Matching powers in a factorization for a sextic potential in three dimensions

(a) A particle in three dimensions has H = −∇² + V with V = 9r⁶/4 + 6r⁴ − 11r²/4 (ħ²/2m = 1). E₀ is its lowest energy. Choose the factorization so as to cancel as much of V as possible. Does it give E₀ exactly?
(b) A particle in three dimensions has H = −∇² + V with V = 9r⁶/4 + 6r⁴ − 23r²/4 (ħ²/2m = 1). E₀ is its lowest energy with angular momentum ℓ = 1. The rest is as in (a).
(c) A particle in three dimensions has H = −∇² + V with V = 9r⁶/4 + 6r⁴ − 47r²/4 (ħ²/2m = 1). E₀ is its lowest energy with angular momentum ℓ = 3. The rest is as in (a).

Bounds are rounded outwards (lower ones down, upper ones up). Gaps and percentages come from the rounded numbers as printed.

(a) The ground state has no node, so work among radial states. Here ∇²ψ = ψ″ + 2ψ′/r, with weight r².

For real W(r), integrating ‖ψ′ + Wψ‖² by parts gives H = A†A + U, with A = d/dr + W and U = V + div W − W², where div W = W′ + 2W/r (it is enough to treat ψ that vanish near r = 0). As A†A ≥ 0, E₀ ≥ inf U, and a number lies under U if the difference can be written with no negative term. Take W = ar³ + br, and cancel the coefficients in U of
  r⁶: 9/4 − a² = 0, take a = 3/2
  r⁴: 6 − 2ab = 6 − 3b = 0, so b = 2

With W = 3r³/2 + 2r,
  div W = 15r²/2 + 6 and W² = 9r⁶/4 + 6r⁴ + 4r²
  U = 3r²/4 + 6
  U − 6 = 3r²/4 ≥ 0
so E₀ ≥ 6, though not with equality, as U isn't constant.

It pays to cancel less. For W = 36r³/25 + 53r/25,
  div W = 36r²/5 + 159/25 and W² = 1296r⁶/625 + 3816r⁴/625 + 2809r²/625
  U = 441r⁶/2500 − 66r⁴/625 − 111r²/2500 + 159/25
  U − 253/40 = (441/2500)r²(r² − 1/2)² + (177/2500)(r² − 5/8)² + 47/6400 ≥ 0
so E₀ ≥ 253/40 = 6.325.

Upper bound. The mean energy of any trial state is at least E₀. The state ψ = e^(−ar²/2) has ⟨rⁿ⁺²⟩/⟨rⁿ⟩ = (n + 3)/(2a), and kinetic energy 3a/2. So ⟨H⟩ = 3a/2 + 945/(32a³) + 45/(2a²) − 33/(8a), which has a minimum near a = 3.37, and a = 7/2 gives E₀ ≤ 21/4 + 135/196 + 90/49 − 33/28 = 1293/196 < 6.597.

A more flexible state does better. Take ψ = (1 + 5r²/3)φ with φ = e^(−5r²/2), so that ψ′/φ = −25r³/3 − 5r/3. Averaging over the normalized φ², ⟨rⁿ⁺²⟩/⟨rⁿ⟩ = (n + 3)/10, so ⟨r²⟩ = 3/10, ⟨r⁴⟩ = 3/20, ⟨r⁶⟩ = 21/200, ⟨r⁸⟩ = 189/2000 and ⟨r¹⁰⟩ = 2079/20000. Then
  norm = ⟨25r⁴/9 + 10r²/3 + 1⟩ = 5/12 + 1 + 1 = 29/12
  kinetic = ⟨625r⁶/9 + 250r⁴/9 + 25r²/9⟩ = 175/24 + 25/6 + 5/6 = 295/24
  potential = ⟨25r¹⁰/4 + 145r⁸/6 + 263r⁶/18 − 19r⁴/6 − 11r²/4⟩ = 2079/3200 + 1827/800 + 1841/1200 − 19/40 − 33/40 = 30409/9600
and E₀ ≤ (295/24 + 30409/9600)/(29/12) < 6.397.

So 6.325 ≤ E₀ ≤ 6.397, a gap of 1.1% of the zero-point energy (6.65). Numerically (uncertified) E₀ ≈ 6.3591. On the same scale the lower bounds 6.000 and 6.325 miss it by 5.4% and 0.51%, and the upper bounds 6.597 and 6.397 by 3.6% and 0.57%.

(b) Writing ψ = rYf(r), with Y a spherical harmonic, makes f a radial function in 5 dimensions, with ∇²f = f″ + 4f′/r and weight r⁴.

For real W(r), integrating ‖f′ + Wf‖² by parts gives H = A†A + U, with A = d/dr + W and U = V + div W − W², where div W = W′ + 4W/r (it is enough to treat f that vanish near r = 0). Take W = ar³ + br, and cancel the coefficients in U of
  r⁶: 9/4 − a² = 0, take a = 3/2
  r⁴: 6 − 2ab = 6 − 3b = 0, so b = 2

With W = 3r³/2 + 2r,
  div W = 21r²/2 + 10 and W² = 9r⁶/4 + 6r⁴ + 4r²
  U = 3r²/4 + 10
  U − 10 = 3r²/4 ≥ 0
so E₀ ≥ 10, though not with equality, as U isn't constant.

It pays to cancel less. For W = 147r³/100 + 211r/100,
  div W = 1029r²/100 + 211/20 and W² = 21609r⁶/10000 + 31017r⁴/5000 + 44521r²/10000
  U = 891r⁶/10000 − 1017r⁴/5000 + 879r²/10000 + 211/20
  U − 21/2 = (r² − 4/3)²(891r²/10000 + 9/320) + 243r⁴/40000 + 9r²/2000 ≥ 0
so E₀ ≥ 21/2 = 10.5.

Upper bound. The state f = e^(−ar²/2) has ⟨rⁿ⁺²⟩/⟨rⁿ⟩ = (n + 5)/(2a), and kinetic energy 5a/2. So ⟨H⟩ = 5a/2 + 2835/(32a³) + 105/(2a²) − 115/(8a), which has a minimum near a = 3.68, and a = 4 gives E₀ ≤ 10 + 2835/2048 + 105/32 − 115/32 = 22675/2048 < 11.072.

A more flexible state does better. Take f = (1 + 3r²)φ with φ = e^(−21r²/8), so that f′/φ = 3r/4 − 63r³/4. Averaging over the normalized φ², ⟨rⁿ⁺²⟩/⟨rⁿ⟩ = 2(n + 5)/21, so ⟨r²⟩ = 10/21, ⟨r⁴⟩ = 20/63, ⟨r⁶⟩ = 40/147, ⟨r⁸⟩ = 880/3087 and ⟨r¹⁰⟩ = 22880/64827. Then
  norm = ⟨9r⁴ + 6r² + 1⟩ = 20/7 + 20/7 + 1 = 47/7
  kinetic = ⟨3969r⁶/16 − 189r⁴/8 + 9r²/16⟩ = 135/2 − 15/2 + 15/56 = 3375/56
  potential = ⟨81r¹⁰/4 + 135r⁸/2 − 27r⁶/2 − 57r⁴/2 − 23r²/4⟩ = 17160/2401 + 6600/343 − 180/49 − 190/21 − 115/42 = 52485/4802
and E₀ ≤ (3375/56 + 52485/4802)/(47/7) < 10.604.

So 10.500 ≤ E₀ ≤ 10.604, a gap of 0.89% of the height above the bottom of the well (11.7). Numerically (uncertified) E₀ ≈ 10.5439. On the same scale the lower bounds 10.000 and 10.500 miss it by 4.6% and 0.38%, and the upper bounds 11.072 and 10.604 by 4.5% and 0.51%.

(c) Writing ψ = r³Yf(r), with Y a spherical harmonic, makes f a radial function in 9 dimensions, with ∇²f = f″ + 8f′/r and weight r⁸.

For real W(r), integrating ‖f′ + Wf‖² by parts gives H = A†A + U, with A = d/dr + W and U = V + div W − W², where div W = W′ + 8W/r (it is enough to treat f that vanish near r = 0). Take W = ar³ + br, and cancel the coefficients in U of
  r⁶: 9/4 − a² = 0, take a = 3/2
  r⁴: 6 − 2ab = 6 − 3b = 0, so b = 2

With W = 3r³/2 + 2r,
  div W = 33r²/2 + 18 and W² = 9r⁶/4 + 6r⁴ + 4r²
  U = 3r²/4 + 18
  U − 18 = 3r²/4 ≥ 0
so E₀ ≥ 18, though not with equality, as U isn't constant.

It pays to cancel less. For W = 147r³/100 + 21r/10,
  div W = 1617r²/100 + 189/10 and W² = 21609r⁶/10000 + 3087r⁴/500 + 441r²/100
  U = 891r⁶/10000 − 87r⁴/500 + r²/100 + 189/10
  U − 301/16 = 891r⁶/10000 − 87r⁴/500 + r²/100 + 7/80 = (891/10000)r²(r² − 4/3)² + (159/2500)(r² − 7/6)² + 7/7500 ≥ 0
so E₀ ≥ 301/16 > 18.812.

Upper bound. Take f = φ = r² e^(−3r²), so that f′/φ = 2/r − 6r. Averaging over the normalized φ², ⟨rⁿ⁺²⟩/⟨rⁿ⟩ = (n + 13)/12, so ⟨1/r²⟩ = 12/11, ⟨r²⟩ = 13/12, ⟨r⁴⟩ = 65/48 and ⟨r⁶⟩ = 1105/576. Then
  kinetic = ⟨36r² − 24 + 4/r²⟩ = 39 − 24 + 48/11 = 213/11
  potential = ⟨9r⁶/4 + 6r⁴ − 47r²/4⟩ = 1105/256 + 65/8 − 611/48 = −221/768
and E₀ ≤ 213/11 − 221/768 = 161153/8448 < 19.076.

So 18.812 ≤ E₀ ≤ 19.076, a gap of 1.1% of the height above the bottom of the well (23.4). Numerically (uncertified) E₀ ≈ 18.8468. On the same scale the lower bounds 18.000 and 18.812 miss it by 3.6% and 0.15%, and the upper by 0.98%.